Extending a lower bound as orbitals are added: 4 electrons in 4 orbitals of phenylacetylene with its C2–C1–H9 angle at 95°

Phenylacetylene (C₈H₆, SMILES C#Cc1ccccc1, with its heavy atoms numbered from the left), with its C2–C1–H9 angle set to 95°. Bond lengths in Å: C1–C2 1.20; C1–H9 1.05. We keep 4 electrons in 4 localized RHF/6-31G orbitals, and freeze the other 50. Filled in the mean field: 1 = σ(C2–C1–H9), 2 = π(C1–C2). Empty: 3 = π*(C1–C2), 4 = σ*(C1–H9).

Let a_p and b_p remove an up and a down electron from orbital p, and E_pq = a_p†a_q + b_p†b_q. Then H = Σ h_pq E_pq + ½ Σ (pq|rs) (E_pq E_rs − δ_qr E_ps) is defined by these rounded integrals, with h_pq = h_qp and (pq|rs) = (qp|rs) = (rs|pq). Any others are set to zero. That can drop small repulsion integrals, apart from their mean field, which we add to h. With that and the rounding, this H is only a model of the active space. Energies are in millihartree.
h11 = −2051, h22 = −1692, h33 = −1340, h44 = −1125, h14 = −98, h23 = −69
(11|11) = 593, (11|22) = 396, (11|33) = 430, (11|44) = 588, (22|22) = 474, (22|33) = 468, (22|44) = 367, (33|33) = 506, (33|44) = 419, (44|44) = 642
(12|12) = 16, (13|13) = 17, (14|14) = 136, (23|23) = 129, (24|24) = 10, (34|34) = 20
(11|14) = −10, (11|23) = 55, (22|14) = 59, (22|23) = −32, (33|14) = 82, (33|23) = 20, (44|14) = −32, (44|23) = 87
(12|13) = 10, (12|24) = 9, (12|34) = 12, (13|24) = 10, (13|34) = 16, (14|23) = 30, (24|34) = 14

We have numbered the empty orbitals roughly in order of falling occupation, from a preliminary diagonalization of the whole active space. We begin with orbitals 1 to 3, dropping every term of H that has another, and then bring back orbital 4. H, E₀, the operators and the sums over orbitals always refer to the orbitals kept so far.

E₀ is the lowest energy of this finite-basis H for 4 electrons with total spin 0. ⟨H⟩ is linear in the moments γ_pq = ⟨E_pq⟩ and Γ(pq|rs) = ⟨E_pq E_rs⟩ − δ_qr γ_ps, the spin-free one- and two-electron reduced density matrices (RDMs). As H is real, we can take the state to be real, with γ_pq = γ_qp and Γ(pq|rs) = Γ(rs|pq) = Γ(qp|sr). Minimizing ⟨H⟩ over all values of the moments that meet a chosen set of necessary conditions is a semidefinite program, and gives a lower bound (the variational 2-RDM method, or bootstrap).

Our operators are the excitations E_pq, the triplet excitations M_pq = √6 b_p†a_q, the singlet pairs S_pq = b_q a_p + b_p a_q, the triplet pairs T_pq = √6 a_q a_p, the hole pairs S† and T†, and c_p = √2 a_p and c†. The square roots only clear fractions. Averaging a state over all directions of its spin leaves γ and Γ unchanged, so we always do so, for trial states too. Then γ and Γ determine the averages of our operators' products. Normal ordering gives
⟨M_pq†M_rs⟩ = 3δ_pr γ_qs − Γ(qp|rs) − 2Γ(qs|rp)
⟨S_pq†S_rs⟩ = Γ(pr|qs) + Γ(ps|qr)
For holes, add 2δ_pq w_rs + 2δ_rs w_pq − δ_ps w_rq − δ_rq w_ps to each Γ(pq|rs), where w = δ − γ.

The N-representability conditions that we impose are:
- Sum rules, two for the number of electrons and one for the total spin: Σ γ_pp = 4, Σ_r Γ(pq|rr) = 3γ_pq and Σ_r Γ(pr|rq) = 0.
- Box bounds: 0 ≤ γ_pp ≤ 2, 0 ≤ Γ(pp|qq) ≤ 4, and any other γ is within ±1 and Γ within ±2.
- ⟨A†A⟩ ≥ 0 for each single operator A above.
- The square O†O has ⟨O†O⟩ ≥ 0 for every real combination O of the operators in a chosen basis, so that their moment matrix ⟨A†B⟩ is positive semidefinite. It has a block for each type of operator, and the constant 1 counts as type E. Complete blocks give the P (S, T), Q (S†, T†) and G (E, M) conditions. With only two holes, as at the start, Q alone would already be exact.

This H is small enough to diagonalize, so we do that first. To make a trial state, we take the main kets of the exact lowest state, and optimize and round their amplitudes. This trial state, which we don't normalize, gives an upper bound. In its kets, pq creates the singlet pair a_p†b_q† + a_q†b_p†, and pp creates a_p†b_p†.
ψ = 200|11 22⟩ − 29|11 33⟩ + 3|11 23⟩ − 2|22 33⟩
Its energy is U ≈ −4886.114, and its correlation energy, counted from its first ket, is 19.1. The orbitals hold 2.00, 1.96 and 0.04 electrons. By the gap we mean U minus the lower bound, and by a gain or loss a rise or fall of the lower bound. We also solve with complete blocks beforehand, and use that bound and E₀ to judge our progress and decide when to stop.

We start with these operators in the basis:
Complete blocks: E, M, S, T
The bound is then −4886.239.

At each step we look for single operators or small groups that would rule out the current minimizer, and shortlist them, mainly by cheap estimates that use ψ. We try each candidate by solving again, and keep the one that raises the bound most per operator. Those that we show or work through are picked afterwards: the winner, and a sample that favours large gains and violations. Choices are made before rounding, and ties or very near ties are broken arbitrarily. Gains, losses and computed bounds follow from the rounded gaps, so a very small gain or loss shows as zero. Moments, matrix entries, weights and other diagnostics are each rounded from unrounded values, so they can disagree in the last digits, or show as zero when small. Numbers are computed in floating point unless they are called proved. Proved bounds are rounded outwards, and the windows between them come from the printed numbers, as do percentages. By the minimizer we mean the optimal moments, taken near their analytic centre if they aren't unique.

We add nothing here, and accept this gap against the 0.002 that complete blocks would leave. We try removing each operator in turn, and drop 13 that add little. We keep these, with a gap of 0.128:
Block E: all but E11 and E33
Block M: all but M11 and M33

The sum-of-squares certificate for the conditions that we chose, rounded to rational numbers and verified in exact arithmetic, proves E₀ ≥ −4886.242.

With the trial state, we have proved −4886.242 ≤ E₀ ≤ −4886.113, a window of 0.129, or 0.68% of ψ's correlation energy. Our earlier diagonalization gave E₀ ≈ −4886.116, so the lower bound is off by 0.126 and the upper by 0.003.

Now bring back orbital 4, σ*(C1–H9). That can lower E₀, so the last lower bound need not hold.

As before, we first diagonalize H, solve with complete blocks, and make a trial state:
ψ = 500|11 22⟩ − 73|11 33⟩ − 37|22 44⟩ + 8|11 23⟩ + 6|12 34⟩ + 6|33 44⟩ − 5|22 33⟩ − 4|14 23⟩
Its energy is U ≈ −4897.738, and its correlation energy, counted from its first ket, is 31. The orbitals hold 1.99, 1.96, 0.04 and 0.01 electrons.

With the basis that we have, the bound is −6947.

No operator in the basis acts on the new orbital yet. So for as long as box bounds account for over 30% of the gap, we try whole classes of operators that do, and keep the class that gains most per operator if it closes at least a fifth of the gap. The gap is 2049.
The off-diagonal moments that lower the minimizer's energy most, relative to ψ, are Γ(23|44) = −2 (0.00 in ψ; coefficient 174 in ⟨H⟩, counting every term with this moment), Γ(14|33) = −2 (0.00 in ψ; coefficient 164 in ⟨H⟩), Γ(14|14) = −2 (−0.15 in ψ; coefficient 136 in ⟨H⟩) and Γ(14|22) = −2 (0.00 in ψ; coefficient 118 in ⟨H⟩).
add | gain
E14, E24, E34 | 1414
E14, E24, E34, E41, E42, E43, E44 | 2019
E41, E42, E43 | 1032
M14, M24, M34 | 1300
M14, M24, M34, M41, M42, M43, M44 | 2026
M41, M42, M43 | 1162
S14, S24, S34, S44 | 619
S14†, S24†, S34†, S44† | 628
T14, T24, T34 | 0
T14†, T24†, T34† | 0
We keep E14, E24 and E34.

The dual solution is a certificate: it writes ⟨H⟩ as the bound plus nonnegative terms, such as weighted squares. A term's slack is its value in ψ, so the slacks add up to the gap and show where the bound, or ψ, falls short. In a tight certificate, an operator's square can therefore have a large weight only if the operator nearly annihilates ψ. A certificate's split into squares isn't unique, so squares that we quote in different places can come from different splits.

The gap is 635.
Terms with most slack, taking at most one from each block: 136(2 + Γ(14|14)) has 252; the square of E34 + 0.41 E31 − 0.08 E21 + 0.06 E24 + … with weight 260 has 89.
Off the diagonal, the energy is lowered most by Γ(14|14) = −2 (−0.15 in ψ; coefficient 136 in ⟨H⟩), Γ(14|33) = −1.28 (0.00 in ψ; coefficient 164 in ⟨H⟩), Γ(14|44) = 2 (0.00 in ψ; coefficient −64 in ⟨H⟩) and γ14 = 0.46 (0.00 in ψ; coefficient −196 in ⟨H⟩).
add | gain
E41, E42, E43 | 486
E41, E42, E43, E44 | 605
M14, M24, M34 | 124
M14, M24, M34, M41, M42, M43, M44 | 622
M41, M42, M43 | 163
S14, S24, S34, S44 | 95
S14†, S24†, S34†, S44† | 64
T14, T24, T34 | 0
T14†, T24†, T34† | 0
We keep E41, E42 and E43.

The gap is 148.9.
Off the diagonal, the energy is lowered most by Γ(14|44) = 2 (0.00 in ψ; coefficient −64 in ⟨H⟩), Γ(23|44) = −0.49 (0.00 in ψ; coefficient 174 in ⟨H⟩), Γ(14|33) = −0.41 (0.00 in ψ; coefficient 164 in ⟨H⟩) and Γ(14|14) = −0.59 (−0.15 in ψ; coefficient 136 in ⟨H⟩).
add | gain
E44 | 118.9
M14, M24, M34 | 34.7
M14, M24, M34, M41, M42, M43, M44 | 140.0
M41, M42, M43 | 37.7
S14, S24, S34, S44 | 111.5
S14†, S24†, S34†, S44† | 84.4
T14, T24, T34 | 0.0
T14†, T24†, T34† | 0.0
We keep E44, which counts the electrons in σ*(C1–H9).

If a square averages to −v at the minimizer, forcing it up to zero should raise the bound by about kv²/2, where k is its stiffness. A new operator often gains more than that, since it allows other squares too. One extra solve gives the stiffness of every square: 1/k = gᵀ(∇²Φ)⁻¹g, where g is the gradient of that average with respect to the independent moments, and Φ = −μ Σ log det is the interior-point solver's barrier, summed over the blocks and scalar inequalities, at the central path's point with μ = gap/200.

Step 1. The gap is 30.0. We try 22 candidates, and show 10.
Slack in each block or other part of the certificate, leaving out any that rounds to zero: box bounds 1.3, single operators 2.2, E 22.5, M 4.0.
Terms with most slack: the square of E14 + 0.38 E23 + 0.18 E41 + 0.17 + … with weight 329 has 8; the square of M12 − 0.28 M13 + … with weight 55 has 1.9.
add | lowest eigenvector of the enlarged matrix | eigenvalue −v | eigenvector's square in ψ | k | kv²/2 | gain
E11 | 0.7 E14 − 0.5 E11 + 0.4 E22 + 0.3 + … | −0.16 | 0.033 | 680 | 8.7 | 15.6
E33 | 0.7 E14 + 0.6 E33 − 0.2 E44 − 0.3 + … | −0.17 | 0.040 | 560 | 8.1 | 15.6
M11, M14 | 0.7 M14 + 0.7 M11 − 0.2 M22 + 0.1 M23 + … | −0.42 | 0.025 | 95 | 8.4 | 11.2
M24 | 0.8 M24 + 0.4 M13 + 0.3 M12 − 0.2 M21 + … | −0.050 | 0.016 | 150 | 0.2 | 1.0
M42 | 0.9 M13 + 0.4 M12 − 0.04 M42 − 0.04 M21 + … | −0.010 | 0.013 | 2200 | 0.1 | 0.4
M43 | 0.8 M13 − 0.6 M43 − 0.1 M12 − 0.03 M21 + … | −0.36 | 0.047 | 120 | 7.8 | 11.3
M44 | 0.7 M23 + 0.5 M22 + 0.4 M44 − 0.2 M32 | −0.012 | 0.040 | 1300 | 0.1 | 0.3
S11, S44 | S44 + 0.2 S11 | −0.11 | 0.032 | 1400 | 8.5 | 11.5
S22, S33 | S33 + 0.3 S22 | −0.091 | 0.051 | 640 | 2.6 | 2.9
S11†, S14† | 0.7 S11† − 0.7 S14† | −0.36 | 0.012 | 150 | 10 | 13.3
We keep E11, which counts the electrons in σ(C2–C1–H9). The sum E11 + E44 counts the electrons in σ(C2–C1–H9) and σ*(C1–H9) together, and that number fluctuates much less than its parts: its variance is 0.00039 in ψ, against 0.023 for E11 alone. The new certificate has E11 in the square of E11 + E44 + 0.07 E23 − 0.007 E32 − 1.99 + …, with weight 169, and its cross terms with E11 supply 20 of the coefficient 110 of Γ(11|23) in ⟨H⟩.

Step 2. The gap is 14.42. We try 22 candidates, and show 9.
(a) The minimizer has Γ(14|14) = −0.30 (−0.15 in ψ; coefficient 136 in ⟨H⟩), Γ(11|11) = 1.952 (1.987 in ψ), γ11 = 1.976, γ44 = 0.02 and Γ(44|44) = 0. For O = S11† + 0.2 S44†,
⟨O†O⟩ = [4 − 4γ11 + 2Γ(11|11)] + 0.04[4 − 4γ44 + 2Γ(44|44)] + 0.8Γ(14|14) = 0.000 + 0.157 − 0.240 = −0.083, against 0.063 in ψ.
Adding S11† and S44† would give the enlarged matrix the lowest eigenvalue −0.092, whose eigenvector's square has stiffness 1400, which suggests a gain of 5.9. They gain 7.08.
(b) The minimizer has γ44 = 0.024, Γ(11|44) = 0.024 and Γ(14|41) = 0.02. For O = M14 − 0.2 M41,
⟨O†O⟩ = [3γ44 − 2Γ(11|44) − Γ(14|41)] + 0.04[3γ11 − 2Γ(11|44) − Γ(14|41)] + 1.2Γ(14|14) = 0.004 + 0.234 − 0.360 = −0.122, against 0.10 in ψ.
Adding M14 and M41 would give eigenvalue −0.22 and stiffness 160, so we expect 3.9. They gain 10.52, and separately they gain 1.59 and 0.84.
Gains from other candidates: M14 → 1.59; M24 → 0.40; S11 and S44 → 8.26; S11† and S33† → 1.11; S11†, S33† and S44† → 8.21; T14 and T23 → 1.02; T14† and T23† → 1.02.
We keep M14 and M41. To see why M14 and M41 go together, note that M14|22 44⟩ = −M41|11 22⟩. These kets have amplitudes −37 and 500 in ψ, so they cancel in M14 − 0.074 M41. Its square averages to 0.00087 in ψ, against 0.034 for M14 alone. The new certificate has M41 in the square of M14 + 0.16 M23 − 0.09 M41 + 0.05 M22 + …, with weight 116, and its cross terms with M41 supply 61 of the coefficient 136 of Γ(14|14) in ⟨H⟩.

Step 3. The gap is 3.90. We try 19 candidates, and show 10.
Terms with most slack: the square of E34 + 0.94 E24 + 0.42 E13 + 0.35 E21 + … with weight 57 has 1.3; the square of M13 + 0.24 M12 − 0.08 M31 + … with weight 10 has 0.29.
(a) The minimizer has Γ(24|24) = −0.16 (0.00 in ψ; coefficient 10 in ⟨H⟩), Γ(13|13) = −0.15 (−0.02 in ψ; coefficient 17 in ⟨H⟩), Γ(11|11) = 1.98, Γ(12|12) = −0.01, Γ(14|14) = −0.17, Γ(22|22) = 1.95, Γ(23|23) = −0.29, Γ(33|33) = 0.045, Γ(34|34) = −0.002 and Γ(44|44) = 0.015. For O = S44 + 0.9 S33 + 0.2 S11 + 0.2 S22,
⟨O†O⟩ = 2Γ(44|44) + 1.62Γ(33|33) + 0.08Γ(11|11) + 0.08Γ(22|22) + 3.6Γ(34|34) + 0.8Γ(14|14) + 0.8Γ(24|24) + 0.72Γ(13|13) + 0.72Γ(23|23) + 0.16Γ(12|12) = 0.417 (diagonal) − 0.590 (cross terms) = −0.173, against 0.073 in ψ.
Adding S11, S22, S33 and S44 would give eigenvalue −0.10 and stiffness 370, so we expect 1.9. They gain 1.72.
(b) The minimizer has Γ(33|33) = 0.0450 (0.0419 in ψ). For A = M33 and B = M23,
⟨A†A⟩ = 3γ33 − 3Γ(33|33) = 0
⟨A†B⟩ = −3Γ(23|33) = 0.018, ⟨B†B⟩ = 3γ33 − 2Γ(22|33) − Γ(23|32) = 0.13
So O = A − 0.1B has ⟨O†O⟩ = −0.0023, against 0.0036 in ψ.
Adding M33 would give eigenvalue −0.0030 and stiffness 10000, so we expect 0.05. It gains 0.09.
Gains from other candidates: M24 → 0.03; M24 and M42 → 0.41; S11, S22 and S44 → 0.84; S11†, S22† and S33† → 0.85; S11†, S22†, S33† and S44† → 1.84; S22†, S33† and S44† → 0.88; T14 and T23 → 0.06; T14† and T23† → 0.06.
We keep S11†, S22†, S33† and S44†. Note that S11†|22 44⟩ = S44†|11 22⟩. These kets have amplitudes −37 and 500 in ψ, so they cancel in S11† + 0.074 S44†. Its square averages to 0.00041 in ψ, against 0.022 for S11† alone. The new certificate has S44† in the square of S11† + 0.27 S22† + 0.09 S44† + 0.07 S33†, with weight 84, and its cross terms with S44† supply 29 of the coefficient 136 of Γ(14|14) in ⟨H⟩.

With 14 operators added, the gap is 2.062. We stop here, and accept this gap against the 1.060 that complete blocks would leave. We try removing each operator in turn, and drop M12, M13, M21 and M31, which add little. The gap is then 2.064.

The sum-of-squares certificate for the conditions that we chose, rounded to rational numbers and verified in exact arithmetic, proves E₀ ≥ −4899.803. These are some of its main squares:
weight | operator | slack
384 | E14 − 0.3 E44 − 0.24 E11 + 0.58 + … | 0.15
243 | E23 + 0.3 E44 + 0.17 E11 − 0.31 + … | 0.11
96 | S11† + 0.08 S44† + 0.07 S22† + 0.04 S33† | 0.12
85 | M14 + 0.11 M23 − 0.08 M41 + 0.05 M22 + … | 0.05
58 | S22† + 0.15 S33† + … | 0.13
The sum E11 + E44 counts the electrons in σ(C2–C1–H9) and σ*(C1–H9) together, and that number fluctuates much less than its parts: its variance is 0.00039 in ψ, against 0.023 for E44 alone.

With the trial state, we have proved −4899.803 ≤ E₀ ≤ −4897.738, a window of 2.065, or 6.7% of ψ's correlation energy. Our earlier diagonalization gave E₀ ≈ −4897.841, so the lower bound is off by 1.962 and the upper by 0.103.

Here is a summary, with the gaps that complete blocks would leave, alone and with the T1 and T2 conditions (⟨O†O + OO†⟩ ≥ 0 for every cubic O):
orbitals | operators kept | gap | with P, Q and G | with T1 and T2 too
3 | 15 | 0.128 | 0.002 | 0.002
4 | 25 | 2.064 | 1.060 | 0.105